An electron around a charged core in a ring: local-energy bounds

In effective atomic units, H = −½∇² − 2/r acts in the 2D continuum region 0.5 < r < 1, with ψ = 0 on both walls. States go as e^(imφ). Bound E, the lowest level with m = 0, from both sides. Levels are counted within that sector.

Bounds, including intermediate ones, are rounded outwards (lower ones down, upper ones up). Gaps and shortfalls come from the printed numbers.

Since −2/r ≥ −4, and the lowest level without it is at least 19.5, E ≥ 15.50. Removing the walls at r = 0.5 and 1 lowers every level, to the Coulomb level n = 1/2, so E ≥ −2²/(2·0.5²) = −8.000. A share 0.64 of the kinetic energy holds −2/r above its level n = 1/2, −8/0.64. The other 0.36 sees the empty cavity, whose lowest level exceeds 19.5, so E ≥ 0.36·19.5 − 8/0.64 = −5.480.

Put r = 0.5 + ½x and write the radial function as f(x). On 0 < x < 1,
  Hf = [−(2 + 2x)f″ − 2f′ − 4f]/(1 + x).
The boundary conditions are f(0) = 0 and f(1) = 0. If f > 0 inside, E lies between the extremes of the local energy e = Hf/f (Barta). For e to stay finite, f needs f″(0) = −f′(0) and f″(1) = −½f′(1).

For f = a₀ + a₁x + a₂x² + a₃x³ + a₄x⁴ that means a₀ = 0, a₁ + 2a₂ = 0, a₀ + a₁ + a₂ + a₃ + a₄ = 0 and a₁ + 6a₂ + 15a₃ + 28a₄ = 0, so f = 26x − 13x² − 32x³ + 19x⁴ = x(1 − x)(26 + 13x − 19x²). Then e = (384 + 556x + 76x²)/(26 + 39x − 6x² − 19x³), which is least near x = 0.05 and greatest at x = 1, so 14.7 ≤ E ≤ 25.4.

Degree 5 allows:
  f = x(1 − x)(6 + 3x − 7x² + 2x³) = 6x − 3x² − 10x³ + 9x⁴ − 2x⁵,
  f′ = 6 − 6x − 30x² + 36x³ − 10x⁴,
  f″ = −6 − 60x + 108x² − 40x³,
  (1 + x)·Hf = 120x − 24x² − 168x³ + 64x⁴ + 8x⁵,
  e = (120 + 96x − 72x² − 8x³)/(6 + 9x − 4x² − 5x³ + 2x⁴).
Expand both polynomials in x^j(1 − x)^(4 − j):
j | numerator | denominator | ratio
0 | 120 | 6 | 20.00
1 | 576 | 33 | 17.45
2 | 936 | 59 | 15.86
3 | 616 | 38 | 16.21
4 | 136 | 8 | 17.00
The denominators are positive, so f has no other zero and e is a weighted mean of the ratios. Rows 2 and 0 prove 15.86 ≤ E ≤ 20.00.

Degree 9 does better:
  f = x(1 − x)(948 + 474x − 853x² − 111x³ + 185x⁴ + 53x⁵ − 53x⁶ + 9x⁷) = 948x − 474x² − 1327x³ + 742x⁴ + 296x⁵ − 132x⁶ − 106x⁷ + 62x⁸ − 9x⁹,
  f′ = 948 − 948x − 3981x² + 2968x³ + 1480x⁴ − 792x⁵ − 742x⁶ + 496x⁷ − 81x⁸,
  f″ = −948 − 7962x + 8904x² + 5920x³ − 3960x⁴ − 4452x⁵ + 3472x⁶ − 648x⁷,
  (1 + x)·Hf = 15924x + 7974x² − 30276x³ − 9848x⁴ + 17224x⁵ + 3972x⁶ − 6216x⁷ + 1210x⁸ + 36x⁹,
  e = (15924 + 23898x − 6378x² − 16226x³ + 998x⁴ + 4970x⁵ − 1246x⁶ − 36x⁷)/(948 + 1422x − 379x² − 964x³ + 74x⁴ + 238x⁵ − 44x⁷ + 9x⁸).
Expand both polynomials in x^j(1 − x)^(8 − j):
j | numerator | denominator | ratio
0 | 15924 | 948 | 16.79747
1 | 151290 | 9006 | 16.79880
2 | 606780 | 36119 | 16.79947
3 | 1339108 | 79712 | 16.79933
4 | 1775308 | 105699 | 16.79588
5 | 1447316 | 86172 | 16.79566
6 | 709452 | 42239 | 16.79614
7 | 191654 | 11410 | 16.79702
8 | 21904 | 1304 | 16.79755
Rows 5 and 2 prove 16.79566 ≤ E ≤ 16.79947. Subdivision sharpens that to 16.79638 ≤ E ≤ 16.79872, with e least near x = 0.69.

The next level in the sector is Δ ≈ 59.2 higher. Polynomials fitted to flatten e about a numerical solution's energy, checked exactly, give:
degree | lower | upper | gap/Δ | seconds
6 | 16.62 | 16.99 | 0.0063 | 0.008
8 | 16.7945 | 16.8002 | 9.6e-5 | 0.01
10 | 16.797298 | 16.797312 | 2.4e-7 | 0.02

At E ≈ 16.80 the eigenfunction's series begins x − 0.5x² − 1.4x³ + 0.783x⁴ + 0.311x⁵, and f/948 begins x − 0.5x² − 1.40x³ + 0.783x⁴ + 0.312x⁵. The printed f of degree 9 has ⟨r⟩ ≈ 0.7488, against 0.7488 for the eigenfunction (both uncertified). Its bounds are 4.0e-5 Δ apart, while its mean energy agrees with E to 1e-8 Δ. The comparison bounds fall short of the best upper bound by 0.022 Δ (potential's minimum), 0.42 Δ (free atom) and 0.38 Δ (shared kinetic energy).

Local-energy bounds on the lowest level at four values of m:
m | lower | upper
0 | 16.797 | 16.798
1 | 17.729 | 17.730
2 | 20.515 | 20.516
3 | 25.122 | 25.123
So E lies below every level of m = 1, 2 and 3.